Sturmian bounds for H₅⁴⁺ as a pentagon

Nuclei 1–5, each of charge 1, are fixed in order around a regular pentagon of side 2.5 about the origin of the xy plane, with 1 on the x axis. An electron in ℝ³, at distances r₁, …, r₅ from them, has H = −½Δ − 1/r₁ − … − 1/r₅ in atomic units. We enclose its ground energy E.

Bounds are rounded outwards (lower ones down, upper ones up). Gaps come from the printed bounds.

The point group D₅h makes all 5 sites equivalent. The table gives the distances Rᵢⱼ, the potential of the other charges Zⱼ, and ⟨H⟩ (rounded up) in each nucleus's own 1s orbital. Distances, overlaps and matrices are shown rounded, but used unrounded.
site | to 1 | to 2 | to 3 | to 4 | to 5 | Σ Zⱼ/Rᵢⱼ | 1s energy
1 | 0 | 2.5 | 4.05 | 4.05 | 2.5 | 1.29 | −1.77
Site 1 gives E ≤ −1.77, and merging all 5 units of charge gives E ≥ −12.5.

In the inner product of −½Δ + k²/2, k/rᵢ = Σₙ Pᵢₙ/n, where Pᵢₙ projects on the n² Sturmians of shell n about site i (hydrogen orbitals, all with exponent k). So H ≥ −k²/2 exactly when K = Σ ZᵢPᵢₙ/n is at most k (Birman–Schwinger). Past shell N, replacing 1/n by 1/(N+1) raises K and gives a lower bound on E, while replacing it by 0 gives an upper bound. As Σₙ Pᵢₙ = 1, either leaves a finite matrix.

For N = 1, K ≤ 2.5 + ½Σ ZᵢPᵢ₁, and that sum's nonzero eigenvalues are those of Mᵢⱼ = S(Rᵢⱼ)Zⱼ, with the overlap S(R) = (1+kR)e^(−kR). For a positive v, the top one lies between the least and greatest (Mv)ᵢ/vᵢ (Collatz–Wielandt). At k = 3.05, S(2.5) = 0.0042 and the rest are under 0.0005. Each row sums to 1 + 2×0.0042 + …, which unrounded is at most 1.009. So K ≤ 2.5 + 1.009/2 ≤ 3.05, and E ≥ −4.65125.
For the upper bound, K ≥ Σ ZᵢPᵢ₁. At k = 1.33, S(2.5) = 0.156 and S(4.05) = 0.029. Each row sums to 1 + 2×0.156 + 2×0.029, which unrounded is at least 1.369. So K reaches 1.369 ≥ 1.33, and E ≤ −0.88445.

For N = 2, K ≤ 5/3 + Σ Zᵢ(2Pᵢ₁/3 + Pᵢ₂/6). The ground state is positive, hence symmetric, which leaves 3 functions: the 1s, the 2s and the 2p that points away from the centroid, each summed over equivalent sites and divided by the root of their number. With w = kR, overlaps along a bond are e^(−w) times −2w²/3 (1s, 2s), 1+w−2w²/3+w³/3 (2s, 2s), 2w(1+w)/3 (1s, facing 2p), w(1+w−w²)/3 (2s, facing 2p), 1+w−w³/3 (parallel 2pσ) and 1+w+w²/3 (2pπ). At k = 2.4, let G be the Gram matrix, and d be 2.4 − 5/3 divided by 2Zᵢ/3 or Zᵢ/6. Then G ≤ diag(d) proves K ≤ k.
G | 1s | 2s | 2p | d
1s | 1.036 | −0.127 | −0.090 | 1.1
2s | −0.127 | 1.303 | 0.200 | 4.4
2p | −0.090 | 0.200 | 1.206 | 4.4
diag(d) − G has the positive pivots 0.0640, 2.85 and 3.02, so E ≥ −2.88.

More shells, with k tuned, give these bounds in interval arithmetic. Only functions invariant under D₅h are needed, as the ground state is positive.
N | functions | tail 5/(N+1) | lower | upper | gap/(−E) | time
1 | 1 | 5/2 | −4.52 | −0.91 | 176% | 9 ms
2 | 3 | 5/3 | −2.80 | −1.28 | 74% | 8 ms
3 | 7 | 5/4 | −2.26 | −1.66 | 29% | 7 ms
4 | 13 | 1 | −2.12 | −1.90 | 11% | 7 ms
6 | 34 | 5/7 | −2.068 | −2.023 | 2.2% | 9 ms
8 | 70 | 5/9 | −2.058 | −2.038 | 0.98% | 20 ms
12 | 203 | 5/13 | −2.0524 | −2.0462 | 0.30% | 70 ms
16 | 444 | 5/17 | −2.0512 | −2.0485 | 0.13% | 0.3 s
20 | 825 | 5/21 | −2.0508 | −2.0491 | 0.083% | 0.9 s
From N = 12 to 20 the gap falls like N^−2.5. The upper bound passes site 1's −1.77 by N = 4. An uncertified Ritz calculation in 251 Gaussians gives −2.0501.

A cut only misprices the weight beyond it. Here, uncertified, are the N = 20 trial state's weights ⟨Pᵢₙ⟩ in percent, the Gaussians' ⟨1/rᵢ⟩ = −∂E/∂Zᵢ, and the same derivative of the N = 2 lower bound.
site | n=1 | 2 | 3 | 4 | 5 | n>5 | ⟨1/rᵢ⟩ | at N=2
1 | 14.1 | 18.5 | 24.2 | 22.1 | 11.5 | 9.6 | 0.498 | 1.04
So ⟨−½Δ⟩ ≈ −2.050 + 5×0.498 ≈ 0.44.

Multiplying every length by t, at N = 20, with the nuclear repulsion U ≥ 3.236/t:
t | E | gap/(−E) | E + U at least
0.25 | [−5.50046, −5.49985] | 0.011% | 7.44
0.5 | [−3.47053, −3.46978] | 0.022% | 3.00
0.75 | [−2.5647, −2.5636] | 0.043% | 1.74
1 | [−2.0508, −2.0491] | 0.083% | 1.18
1.25 | [−1.7210, −1.7187] | 0.13% | 0.867
1.5 | [−1.4936, −1.4903] | 0.22% | 0.663
2 | [−1.2084, −1.2013] | 0.59% | 0.409
E rises with t (Lieb–Simon), so each row's lower bound holds out to the next, starting from −12.5 at t = 0. That keeps E + U above hydrogen's −0.5 for all t ≤ 2.